A bulk donor with uniaxial chiral spin–orbit coupling

In effective atomic units, H = ½p² + 0.4(σ_xp_x + σ_yp_y) + σ_zp_z − 1/r, with Pauli matrices σ. Enclose E, the lowest level with J_z = L_z + σ_z/2 = 5/2, in the 3D continuum.

Bounds are rounded outwards (lower ones down, upper ones up). Gaps and percentages come from the printed numbers.

Without the attraction, H₀ has the lowest band ½p² − √((0.4p_x)² + (0.4p_y)² + p_z²). Its minimum is at |p| = 1, where the energy is E₀ = −1²/2 = −0.5.

Absorbing the coupling into a matrix gauge field costs at most (0.16 + 0.16 + 1)/2, so the diamagnetic inequality gives E ≥ −0.5 − 0.66 = −1.16. Giving 0.125p² to the attraction puts its lowest level in this sector, n = 3, at −(1/18)/0.25. Then the band of H₀ − 0.125p² starts at −1²/1.5 = −2/3. Together, E ≥ −0.88889. From above, the trial function r² e^(−λr) with nℓ, m, spin = 3d, 2, ↑ has ⟨H⟩ = 0.5λ² − (1/3)λ, and λ = 0.33 gives E ≤ −0.05555.

To prove E ≥ ε, show that H − ε has no negative eigenvalue. For a share t of the kinetic energy, write H − ε = [t(p² + λ²)/2 − 1/r] + W. The bracket is diagonal in the Sturmians, which are Coulomb functions with the common exponent λ and ⟨1/r⟩ = 1, here times i^ℓ. Its entries are tλn − 1, with n = radial nodes + ℓ + 1, so only the first few are negative. If W ≥ 0, then W ≥ WP(PWP)⁻¹PW for any projector P (Aronszajn), and with P on a few Sturmians that leaves a finite matrix. For one function φ, with w = ⟨s, Wφ⟩ on each Sturmian s, the determinant changes sign, so that one negative eigenvalue is lifted, if ⟨φ, Wφ⟩ + Σw²/(tλn − 1) < 0. Sturmians left out of a table have w = 0.

Take t = 0.21, λ = 1.3 and ε = −0.82. Then the band of H₀ − 0.105p² starts at −1²/1.58 = −50/79. That is at least ε + tλ²/2 = −0.64255, so W ≥ 0. For the single Sturmian φ with nℓ, m, spin = 3d, 2, ↑,
  Wφ = [3.081/r − 0.025 + 0.4(σ_xp_x + σ_yp_y) + σ_zp_z]φ.
The table has each operator's element between s and φ at λ = 1. By scaling, w is their sum with the weights −0.025/1.3 ≈ −0.019231, 0.4 and 1, plus 3.081 for s = φ.
s (nℓ, m, spin) | overlap | σ_xp_x + σ_yp_y | σ_zp_z | w | tλn − 1 | w²/(tλn − 1)
3d, 2, ↑ | 3 | 0 | 0 | 3.023 | −0.181 | −50.49
4d, 2, ↑ | −√6/2 | 0 | 0 | 0.02355 | 0.092 | 0.0060
4f, 3, ↓ | 0 | −3 | 0 | −1.200 | 0.092 | 15.65
4f, 2, ↑ | 0 | 0 | √6/2 | 1.225 | 0.092 | 16.31
The last column and ⟨φ, Wφ⟩ = 3.023 add up to −16 < 0. That lifts the bracket's only negative entry, so E ≥ −0.82.

Now P takes all Sturmians with n ≤ N. The upper bound is Rayleigh–Ritz's in the same shells, with its own λ, and both are checked in interval arithmetic.
N | functions | λ | t | lower | upper | gap/binding | seconds, given λ
3 | 1 | 1.3 | 0.21 | −0.82 | −0.05 | 12 | 0.008
4 | 4 | 1.2 | 0.18 | −0.74 | −0.31 | 6.7 | 0.008
5 | 9 | 1.2 | 0.16 | −0.72 | −0.38 | 5.3 | 0.008
7 | 25 | 1.2 | 0.12 | −0.655 | −0.486 | 2.6 | 0.01
9 | 49 | 1.2 | 0.094 | −0.627 | −0.528 | 1.5 | 0.01
12 | 100 | 1 | 0.089 | −0.597 | −0.552 | 0.70 | 0.02
16 | 196 | 1 | 0.071 | −0.576 | −0.5619 | 0.22 | 0.08
22 | 400 | 1 | 0.062 | −0.56509 | −0.56427 | 0.013 | 0.3
27 | 625 | 1 | 0.062 | −0.564496 | −0.564447 | 7.6e-4 | 0.7
The binding energy obeys 0.064447 ≤ E₀ − E ≤ 0.064496, and relative gaps use its lower end. The earlier lower bounds fall short of the best upper one by 924% (diamagnetic inequality), 503% (shared kinetic energy) and 397% (one-function projection).

Perturbation theory from −1/18 adds −0.98 (ℓ = 3) at second order. Its total, −1.036, is below the best lower bound by 732% of the binding energy.

Keeping only the lowest angular momenta, at N = 16 and the same λ, with t searched afresh:
max ℓ | its weight in ψ at N = 27 (uncertified) | lower | upper
2 | 0.0106 | −0.83 | −0.05
3 | 0.0385 | −0.76 | −0.31
4 | 0.0755 | −0.72 | −0.39
5 | 0.1080 | −0.68 | −0.45
6 | 0.1268 | −0.652 | −0.493

The best Ritz function's moments (uncertified), with the first trial's in brackets, are ⟨1/r⟩ ≈ 0.129 (0.110), ⟨r⟩ ≈ 9.02 (10.6), ⟨σ_xp_x + σ_yp_y⟩ ≈ −0.0523 (0), ⟨σ_zp_z⟩ ≈ −0.979 (0) and ⟨σ_z⟩ ≈ 0.989 (1.00).

Other levels, bounded the same way:
sector | level | lower | upper | level − E ≥ | ≤
J_z = 1/2 | 1 | −1.050239 | −1.050237 | −0.485792 | −0.485741
J_z = 3/2 | 1 | −0.643571 | −0.643569 | −0.079124 | −0.079073

Varying a factor on the coupling:
factor | E₀ | binding at least | at most
0.3 | −0.045 | 0.064009 | 0.064011
0.7 | −0.245 | 0.064462 | 0.064467
1 | −0.5 | 0.064447 | 0.064496